Moment hierarchy for the spin-1/2 Heisenberg model on the bond-decorated Shastry–Sutherland lattice, J = (0.3, −1, −1)

Spins 1/2 sit on the infinite Shastry–Sutherland lattice with an extra site on every bond. Its 2D cell has 14 sites (A1 to A4, B1 to B8, C1, C2), and B6(0,−1) is B6 shifted by (0,−1) cells. Each cell's 20 bonds form three symmetry classes:
class 1, J₁ = 0.3: A1–B3, A1–B4, A2–B2, A2–B5, A3–B6(0,−1), A3–B8, A4–B1, A4–B7 (making three-site paths)
class 2, J₂ = −1: A1–B1, A1–B2, A2–B4(1,0), A2–B6, A3–B5, A3–B7, A4–B3(0,−1), A4–B8(−1,0) (making three-site paths)
class 3, J₃ = −1: A1–C1, A2–C2, A3–C1(1,−1), A4–C2 (making three-site paths)
H = Σ J Sᵢ·Sⱼ counts each bond once, with ħ = 1. Bound the ground-state energy per site, e.

Bounds and proved ranges are rounded outwards (lower ends down, upper ends up). Gaps and percentages come from the printed numbers.

Let c₁, c₂, c₃ be the means of ⟨S·S⟩ over each class. Then e = (6/35)c₁ − (4/7)c₂ − (2/7)c₃. Adding angular momenta shows −c₂ ≥ −1/4 on a bond, −c₃ ≥ −1/4 on a bond and 2c₁ ≥ −1 on a two-arm star (A1, B3, B4). Multiplying by 4/7, 2/7 and 3/35 and summing gives e ≥ −0.3000.

Any state bounds e from above. These repeat a unit along the given cell vectors, perhaps with commuting or disjoint gates on top, so that interval arithmetic can evaluate them on the infinite lattice.
optimized unit | repeated by | e ≤
14 unentangled spins | (1,0) (0,1) | −0.2571
14 spins with 20 commuting gates exp(−iθSᶻSᶻ), one a bond, in local axes | (1,0) (0,1) | −0.2630
one 14-site cluster | (1,0) (0,1) | −0.2618
one 14-site cluster joined by two 4-site gates | (1,0) (0,1) | −0.2651

The matrix ⟨P†Q⟩ over any list of operators is positive semidefinite in every state. A ground state averaged over symmetries keeps its energy, so entries can be equated under translations and 8 point operations, and many vanish or coincide by spin symmetries and time reversal. Optimizing over the remaining entries, or moments, is a semidefinite program, whose dual certificate is verified in interval arithmetic. Lists are centred on A1, B1 and C1, with 1 included, and reach is the sum of an operator's sites' distances from the centre, in bonds. For example, with A1, B3, B1 as sites 0 to 2, the matrix's real part, summed over components, includes
P \ Q | S₀ | S₁ | S₂ | iS₀×S₁ | iS₀×S₂
S₀ | 3/4 | c₁ | c₂ | −c₁ | −c₂
S₁ | c₁ | 3/4 | ⟨S₁·S₂⟩ | c₁ | 0
S₂ | c₂ | ⟨S₁·S₂⟩ | 3/4 | 0 | c₂
iS₀×S₁ | −c₁ | c₁ | 0 | 3/8 − (1/2)c₁ | (1/2)⟨S₁·S₂⟩
iS₀×S₂ | −c₂ | 0 | c₂ | (1/2)⟨S₁·S₂⟩ | 3/8 − (1/2)c₂

rung | operators added (how many at each centre) | moments | e ≥ | relative gap to −0.2651 | uncertified c₁, c₂, c₃ | seconds
1 | Sᵢ to reach 1 (6+3+3) | 11 | −0.7715 | 191% | −0.75, 0.75, 0.75 | <0.1
2 | Sᵢ to reach 4 (39+40+37) | 155 | −0.7715 | 191% | −0.75, 0.75, 0.75 | <0.1
3 | Sᵢ·Sⱼ on bonds to reach 3 (10+10+10) | 191 | −0.3074 | 16% | −0.55, 0.25, 0.25 | <0.1
4 | Sᵢ×Sⱼ on bonds to reach 5 (30+18+18) | 419 | −0.2772 | 4.6% | −0.40, 0.24, 0.25 | 0.3
5 | rank-2 SᵢSⱼ on bonds to reach 3 (10+10+10) | 419 | −0.2772 | 4.6% | −0.40, 0.24, 0.25 | 0.3
6 | products of spins two steps apart to reach 2 (45+27+27) | 919 | −0.2722 | 2.7% | −0.37, 0.24, 0.25 | 0.9
7 | three-spin products to reach 2 (40+4+4) | 1308 | −0.2716 | 2.5% | −0.37, 0.24, 0.25 | 2
8 | Sᵢ to reach 7 (132+108+101); Sᵢ·Sⱼ on bonds to reach 5 (30+18+18); Sᵢ×Sⱼ on bonds to reach 7 (44+45+40); rank-2 SᵢSⱼ on bonds to reach 5 (30+18+18); three-spin products to reach 3 (60+36+36) | 4377 | −0.2703 | 2.0% | −0.36, 0.24, 0.24 | 35
Rank 2 is the symmetric traceless part of the tensor product, and pairs two steps apart get all three products. Three-spin products live on connected triples, as Sᵢ(Sⱼ·Sₖ) and Sᵢ·(Sⱼ×Sₖ). The levels of a two-arm star require 2c₁ ≥ −1, but rungs 1, 2 and 3 have −1.50, −1.50 and −1.10. Rung 4 has −0.80.

Starting from rung 7's −0.2716, each group of operators is either dropped or extended by one shell, and the extensions' gains were used to choose rung 8:
operators | e ≥ if dropped | next reach (how many) | moments | e ≥ if extended
Sᵢ | −0.2763 | 5 (71+53+49) | 1921 | −0.2710
Sᵢ·Sⱼ on bonds | −0.2716 | 5 (30+18+18) | 1507 | −0.2716
Sᵢ×Sⱼ on bonds | −0.2732 | 7 (44+45+40) | 1852 | −0.2713
rank-2 SᵢSⱼ on bonds | −0.2716 | 5 (30+18+18) | 1507 | −0.2716
products of spins two steps apart | −0.2739 | 4 (114+90+93) | 2601 | −0.2711
three-spin products | −0.2722 | 3 (60+36+36) | 1600 | −0.2714
Dropping Sᵢ costs most, 0.0047 or 72% of that rung's gap. Adding Sᵢ·Sⱼ on bonds gained 0.4641 at first, but none of that is lost by dropping them now.

Rung 8 raises the −0.3000 worked out above to −0.2703, with a separate certificate that isn't printed. So −0.2703 ≤ e ≤ −0.2651, which is 0.0080 to 0.0132 below the unentangled state's −0.2571. Quantum Monte Carlo on 896 sites at temperature 1/40 gives an uncertified −0.2672 ± 0.0001, 60% of the way from the lower bound to the upper. Minimizing and maximizing a mean under rung 7 and e ≤ −0.2651 bounds it too.
symmetry-averaged mean | rung 8, uncertified | best trial state | proved range
c₁ | −0.361 | −0.332 | −0.426 to −0.296
c₂ | 0.242 | 0.242 | ≥ 0.217
c₃ | 0.245 | 0.245 | ≥ 0.217
S·S on A1–A2 (2 steps) | −0.262 | not run | −0.312 to −0.190
S·S on A1–A3(−1,1) (2 steps) | 0.232 | not run | ≥ 0.143
S·S on A1–C2 (3 steps) | −0.279 | not run | −0.387 to −0.144
S·S on A1–B6(−1,0) (3 steps) | −0.259 | not run | not run
S·S on A1–A3(−1,0) (4 steps) | 0.237 | not run | not run

At other values of J₁, rung 7 and a state with commuting gates, its repeating unit and angles chosen afresh for each row, give these bounds, beside the rung's uncertified means:
J₁ | e ≥ | e ≤ | relative gap | c₁ | c₂ | c₃ | S·S on A1–A2
−0.3 | −0.2572 | −0.2571 | 0.039% | 0.25 | 0.25 | 0.25 | 0.25
−0.1 | −0.2286 | −0.2285 | 0.044% | 0.25 | 0.25 | 0.25 | 0.25
0.1 | −0.2320 | −0.2292 | 1.2% | −0.32 | 0.25 | 0.25 | −0.29
0.5 | −0.3155 | −0.3013 | 4.7% | −0.40 | 0.23 | 0.24 | −0.24
0.7 | −0.3624 | −0.3431 | 5.6% | −0.42 | 0.22 | 0.24 | −0.22
1.1 | −0.4620 | −0.4347 | 6.3% | −0.45 | 0.20 | 0.22 | −0.18